Closed walks for free fermions on a graph of six sites and seven bonds

Each site has one fermion mode, and the number of particles is free. Enclose the lowest eigenvalue E₀ of
  (a) H = (−c₁†c₂ − c₁†c₃ − c₂†c₄ − c₃†c₅ − c₃†c₆ − c₄†c₅ − c₄†c₆ + h.c.)
  (b) H = (−2c₁†c₂ + c₁†c₃ + c₂†c₄ + c₃†c₅ + c₃†c₆ + c₄†c₅ + c₄†c₆ + h.c.)

Bounds, including intermediate ones, are rounded outwards (lower ones down, upper ones up). Percentages come from the rounded numbers as printed.

(a) Let T be the one-particle matrix. Filling its negative levels gives E₀ = (tr T − S)/2, with S = tr |T|. S is bounded through the traces of powers of T, which are sums over closed walks. Here tr T = 0. Applied to each site's unit vector, T, T² and T³ give
  site 1 (and 2, in another order): (0, −1, −1, 0, 0, 0), (2, 0, 0, 1, 1, 1), (0, −3, −4, −2, −1, −1)
  site 3 (and 4): (−1, 0, 0, 0, −1, −1), (0, 1, 3, 2, 0, 0), (−4, −2, 0, −1, −5, −5)
  site 5 (and 6): (0, 0, −1, −1, 0, 0), (1, 1, 0, 0, 2, 2), (−1, −1, −5, −5, 0, 0)
Their squared norms add up to tr T² = 2·2 + 2·3 + 2·2 = 14, tr T⁴ = 2·7 + 2·14 + 2·10 = 62 and tr T⁶ = 2·31 + 2·71 + 2·52 = 308. By Hölder's inequality, √((tr T²)³/tr T⁴) ≤ S ≤ √(n tr T²) for n sites. That is √(14³/62) ≤ S ≤ √(6·14), or 6.6526 ≤ S ≤ 9.1652.

By the rows' sums of absolute values, every level has a size x between 0 and 3. Sum over the levels a polynomial that is nonnegative there, and whose only odd power is x:
  (2x − 3)²(3 − x)(x + 6) = −4x⁴ + 99x² − 243x + 162, so S ≤ (−4·62 + 99·14 + 162·6)/243 = 2110/243 ≤ 8.6832
  (2x² − 6x + 3)²(2x² + 12x + 21) = 8x⁶ − 108x⁴ + 594x² − 648x + 189, so S ≤ (8·308 − 108·62 + 594·14 + 189·6)/648 = 2609/324 ≤ 8.0525
  x(x − 2)²(3 − x)(7x² + 49x + 100) = −7x⁶ + 131x⁴ − 1012x² + 1200x, so S ≥ (7·308 − 131·62 + 1012·14)/1200 = 6.835
Finally, E₀ = −S/2.

Hence −4.0263 ≤ E₀ ≤ −3.4175, a gap of 18% of the upper bound's depth below the spectrum's mean (at 0). Numerically (uncertified) E₀ ≈ −3.7823, so the upper bound has 60% of the slack.

(b) Here tr T = 0. Applied to each site's unit vector, T, T² and T³ give
  site 1 (and 2): (0, −2, 1, 0, 0, 0), (5, 0, 0, −2, 1, 1), (0, −12, 7, 2, −2, −2)
  site 3 (and 4): (1, 0, 0, 0, 1, 1), (0, −2, 3, 2, 0, 0), (7, 2, 0, −2, 5, 5)
  site 5 (and 6): (0, 0, 1, 1, 0, 0), (1, 1, 0, 0, 2, 2), (−2, −2, 5, 5, 0, 0)
So tr T² = 2·5 + 2·3 + 2·2 = 20, tr T⁴ = 2·31 + 2·17 + 2·10 = 116 and tr T⁶ = 2·205 + 2·107 + 2·58 = 740. By Hölder's inequality, √(20³/116) ≤ S ≤ √(6·20), or 8.3045 ≤ S ≤ 10.9545.

Now x ≤ 3:
  (2x − 3)²(3 − x)(x + 6) = −4x⁴ + 99x² − 243x + 162, so S ≤ (−4·116 + 99·20 + 162·6)/243 = 2488/243 ≤ 10.2387
  (2x² − 7x + 5)²(4x² + 28x + 59) = 16x⁶ − 272x⁴ + 2211x² − 3430x + 1475, so S ≤ (16·740 − 272·116 + 2211·20 + 1475·6)/3430 ≤ 9.7254
  x(x − 2)²(3 − x)(7x² + 49x + 100) = −7x⁶ + 131x⁴ − 1012x² + 1200x, so S ≥ (7·740 − 131·116 + 1012·20)/1200 = 8.52
Finally, E₀ = −S/2.

Hence −4.8627 ≤ E₀ ≤ −4.26, a gap of 14% of the upper bound's depth below the spectrum's mean (at 0). Numerically E₀ ≈ −4.5391, so the lower bound has 54% of the slack.